Vibrational levels v = 0 to 8 of ²⁰³Tl¹²⁸Te

The ²Σ⁺ state of ²⁰³Tl¹²⁸Te, not rotating and with electron spin ignored, is modelled in cm⁻¹ on the whole line by

H = −0.4211 d²/dx² + V, V = 12670y² + 1400y⁴ + 1600y⁵ + 900y⁶, y = 1 − e⁻ˣ < 1.

Here x = 1.4(r − 2.729) for a bond length r in Å, and the reduced mass 78.461 u gives the kinetic coefficient K = 0.4211. V was fitted to B3LYP/def2-TZVPP energies from 2.53 to 3.02 Å (rms error 0.1 cm⁻¹ about its unrounded minimum) and made to keep a single well outside that range; the rounded numbers define H.

Enclose the eigenvalues E₀ < … < E₈. Could a single Morse curve have these 9 levels? All claims are about this model, not about experiment.

Bounds, including derived ones and any figure marked "at least", are rounded outwards (lower ones down, upper ones up). Unless stated otherwise, widths and differences come from the printed numbers.

A lower bound on E₈ from a trial function needs one on E₉ first. The Morse curve M = 12800(y + 0.0002)² − 4 lies under V, since V − M ≈ 3.999 − 5.12y − 130y² + 1400y⁴ + 1600y⁵ + 900y⁶ is never negative for y ≤ 1 (Sturm's theorem). Its levels, 146.8637(v + ½) − 0.4211(v + ½)² − 4, are lower bounds by the min–max principle: E₀ ≥ 69.3, E₁ ≥ 215.3, E₂ ≥ 360.5, E₃ ≥ 504.8, E₄ ≥ 648.3, E₅ ≥ 791.0, E₆ ≥ 932.8, E₇ ≥ 1073.7, E₈ ≥ 1213.9 and E₉ ≥ 1353.2.

As trial functions take φ_v = exp(−(173.94 − v)x − 174.4e⁻ˣ) L_v^(347.88 − 2v)(348.8e⁻ˣ), with L a Laguerre polynomial. They are the eigenfunctions of a Morse curve close to 12808(y + 0.000229)², and their mean energies ε and variances σ² are rational. Kato's inequalities, ε − σ²/(β − ε) ≤ E_v ≤ ε + σ²/(ε − α) for E_(v−1) ≤ α < ε < β ≤ E_(v+1), pass each level's best bound so far to its neighbour. Going down, the first step is 1216.94591 − 4.4081/(1353.2 − 1216.94591) for E₈. Going up from E₀ ≤ 72.9745, the first step is 218.36249 + 0.7813/145.38799 for E₁.

v | ε | σ² | lower | upper
0 | 72.97449 | 0.3099 | 72.9723 | 72.9745
1 | 218.36249 | 0.7813 | 218.3570 | 218.3679
2 | 363.05540 | 1.349 | 363.0460 | 363.0648
3 | 507.05926 | 1.7408 | 507.0471 | 507.0714
4 | 650.38000 | 1.8465 | 650.3670 | 650.3929
5 | 793.02342 | 1.7482 | 793.0111 | 793.0357
6 | 934.99518 | 1.7427 | 934.9828 | 935.0075
7 | 1076.30086 | 2.3648 | 1076.2840 | 1076.3176
8 | 1216.94591 | 4.4081 | 1216.9135 | 1216.9773

Lehmann's method uses all functions at once: if (H − λ)(H − 1353.2) is negative on a j-dimensional space, at least j levels lie between λ and 1353.2, and as at most 9 lie below that, E_(9−j) > λ. Take exp(−(165.94 + k)x − 174.4e⁻ˣ) for k = 0, …, N − 1, which span φ₀ to φ₈ at N = 9. With Ritz values from above, the widths for some of the levels, in parts per million of the fundamental (145.4 cm⁻¹), are as follows. The first row is the table above, and the others are taken before rounding. Only the first row's time includes optimizing the exponents.

functions | E₀ | E₁ | E₄ | E₆ | E₇ | E₈ | time
one each | 15 | 75 | 180 | 170 | 230 | 440 | 1.0 s
N = 9 | <0.001 | <0.001 | 0.26 | 18 | 43 | 180 | 20 ms
N = 13 | <0.001 | <0.001 | <0.001 | 0.0010 | 0.0045 | 13 | 20 ms
N = 17 | <0.001 | <0.001 | <0.001 | <0.001 | <0.001 | 0.0014 | 20 ms

For v = 4 and 5, ε is provably below E_v (by up to 0.00076), so the mean alone would have been a false upper bound. The best of these enclosures for ²⁰³Tl¹²⁸Te, rounded outwards, are:

v | E_v | E_v − 2E_(v−1) + E_(v−2)
0 | [72.97304, 72.97305] | –
1 | [218.36021, 218.36022] | –
2 | [363.05349, 363.05350] | [−0.69391, −0.69387]
3 | [507.05841, 507.05842] | [−0.68838, −0.68834]
4 | [650.38028, 650.38029] | [−0.68307, −0.68303]
5 | [793.02418, 793.02419] | [−0.67799, −0.67795]
6 | [934.99500, 934.99501] | [−0.67310, −0.67306]
7 | [1076.29739, 1076.29740] | [−0.66845, −0.66841]
8 | [1216.93583, 1216.93584] | [−0.66397, −0.66393]

A Morse spectrum has equal second differences, so these levels are not one. Extrapolating it from the lowest three gives 28E₂ − 48E₁ + 21E₀ for v = 8. That lies in [1216.64100, 1216.64197], and is too low by at least 0.29 cm⁻¹.

Gaps and ratios use the printed bounds unless stated. Intermediate decimals and uncertified values are each rounded from full precision.